Ground-state phase diagram of the Ising model on the stretched triangular lattice

The infinite stretched triangular lattice consists of the integer points (x, y) with x + y even, with metric R² = x² + 5y². Each site has a spin σ = ±1, and H = Σ J σᵢσⱼ − Σ h σᵢ, counting each pair once, with couplings labelled by symmetry class.

class | R² | example | pairs per site
1 | 4 | (0,0) to (2,0) | 1
2 | 6 | (0,0) to (1,1) | 2
4 | 16 | (0,0) to (4,0) | 1

Bound the ground-state energy per site, E₀, for all real J₁, J₂, J₄ and h.

With spatial averages M = ⟨σ⟩ and C = ⟨σᵢσⱼ⟩, the energy per site is E = −hM + J₁C₁ + 2J₂C₂ + J₄C₄. An inequality that holds in every state of a small cluster can be averaged over all the cluster's symmetry images. That makes it a linear constraint on these moments in any configuration, periodic or not. Below, a, b, c, … are the values on a cluster's sites, in order, and brackets give the classes of their pairs. A star marks the image under reversal of all spins.

On the pair a (0,0), b (4,0) [in class 4], L₁ = ⟨(1−a)(1−b)⟩ = 1 − 2M + C₄ ≥ 0.
On (0,0), (1,1) [in class 2], L₂ = ⟨(1−a)(1−b)⟩ = 1 − 2M + C₂ ≥ 0.
On (0,0), (2,0) [in class 1], L₃ = ⟨(1−a)(1−b)⟩ = 1 − 2M + C₁ ≥ 0.
On the straight row a (−2,0), b (0,0), c (2,0) [ab, bc in class 1; ac in 4], ⟨(a−b+c)²⟩ = 3 − 4C₁ + 2C₄ ≥ 1, as the sum is odd, so L₄ = 1 − 2C₁ + C₄ ≥ 0.
On (0,0), (2,0), (1,1) [ab in 1; ac, bc in 2], (a+b−c)² ≥ 1 gives L₅ = 1 + C₁ − 2C₂ ≥ 0.
On the sites of L₅, (a+b+c)² ≥ 1 gives L₆ = 1 + C₁ + 2C₂ ≥ 0.
On the sites of L₄, (a+b+c)² ≥ 1 gives L₇ = 1 + 2C₁ + C₄ ≥ 0.
On a (−2,0), b (0,0), c (2,0), d (−1,1), e (1,1), add these lines, whose means follow the arrows:
  −(a + c) − 2(b + d + e) → −8M
  2de + ab + bc → 4C₁
  2(ad + bd + be + ce) → 8C₂
  −2ac → −2C₄
Over 2⁵ states the least sum is −6, so L₈ = 3 − 4M + 2C₁ + 4C₂ − C₄ ≥ 0.

These and their starred images, with the obvious 1 − C₄ ≥ 0, enclose a polytope with 14 vertices, listed here up to reversal. As E is linear, its least value at a vertex bounds E₀ from below.

vertex | k with Lₖ = 0 | M | C₁ | C₂ | C₄ | E
I | 1, 2, 3, 4, 5 | 1 | 1 | 1 | 1 | J₁ + 2J₂ + J₄ − h
II | 2, 2*, 4, 6, 8, 8* | 0 | 1 | −1 | 1 | J₁ − 2J₂ + J₄
III | 3, 3*, 5, 6, 7, 8, 8* | 0 | −1 | 0 | 1 | J₄ − J₁
IV | 1, 3, 5, 7 | 1/3 | −1/3 | 1/3 | −1/3 | (2J₂ − J₁ − J₄ − h)/3
V | 1, 2, 3, 6, 7, 8 | 1/3 | −1/3 | −1/3 | −1/3 | (−J₁ − 2J₂ − J₄ − h)/3
VI | 2, 3, 8 | 1/2 | 0 | 0 | 1 | (2J₄ − h)/2
VII | 1, 1*, 4, 5, 7 | 0 | 0 | 1/2 | −1 | J₂ − J₄
VIII | 1, 1*, 4, 6, 7 | 0 | 0 | −1/2 | −1 | −J₂ − J₄
IX | 1, 2, 4, 6 | 1/5 | 1/5 | −3/5 | −3/5 | (J₁ − 6J₂ − 3J₄ − h)/5

Periodic structures realize these:
I: σ = +1 everywhere.
II: σ = −1 only where x ≡ 0 mod 2 (2-site cell).
III: σ = −1 only where x − y ≡ 0 mod 4 (2-site cell).
IV: σ = −1 only where x − y ≡ 0 mod 3 (3-site cell).
V: σ = −1 only where x ≡ 0 mod 3 (3-site cell).
VI: σ = −1 only at (0,0), with periods (4,0), (2,2) (4-site cell).
VII: σ = −1 only where x − y ≡ 0, 2 mod 8 (4-site cell).
VIII: σ = −1 only where 3x − y ≡ 0, 2 mod 8 (4-site cell).
IX: σ = −1 only where x ≡ 0, 2 mod 5 (5-site cell).

As all 14 are realized, the bound is always exact. A realized vertex is a ground state wherever no adjacent vertex (in brackets) is lower, for example:
VII: J₁ + J₂ + 2J₄ ≥ h (I), J₁ + J₂ + 2J₄ + h ≥ 0 (I*), 2J₄ ≥ J₁ + J₂ + h (IV), 2J₄ + h ≥ J₁ + J₂ (IV*), J₂ ≤ 0 (VIII).
VIII: J₂ + 2J₄ ≥ J₁ + h (V), J₂ + 2J₄ + h ≥ J₁ (V*), J₂ ≥ 0 (VII), J₁ + 2J₄ ≥ J₂ + h (IX), J₁ + 2J₄ + h ≥ J₂ (IX*).
IX: J₁ + 4J₂ + 2J₄ ≥ h (I), 4J₁ + 8J₄ + h ≥ 4J₂ (II), 4J₂ + 2J₄ ≥ 4J₁ + h (V), J₂ + h ≥ J₁ + 2J₄ (VIII).

The last table starts from the box in which each moment has its own range, and admits the Lₖ by cluster size. It counts the region's vertices and those that a structure realizes. The searches whose results were kept took 0.02 s, with candidate clusters and inequalities already listed.

inequalities | vertices | realized | relative volume
none | 16 | 2 | 10.2
up to 2 sites | 9 | 3 | 2.56
up to 3 sites | 14 | 12 | 1.02
up to 5 sites | 14 | 14 | 1.00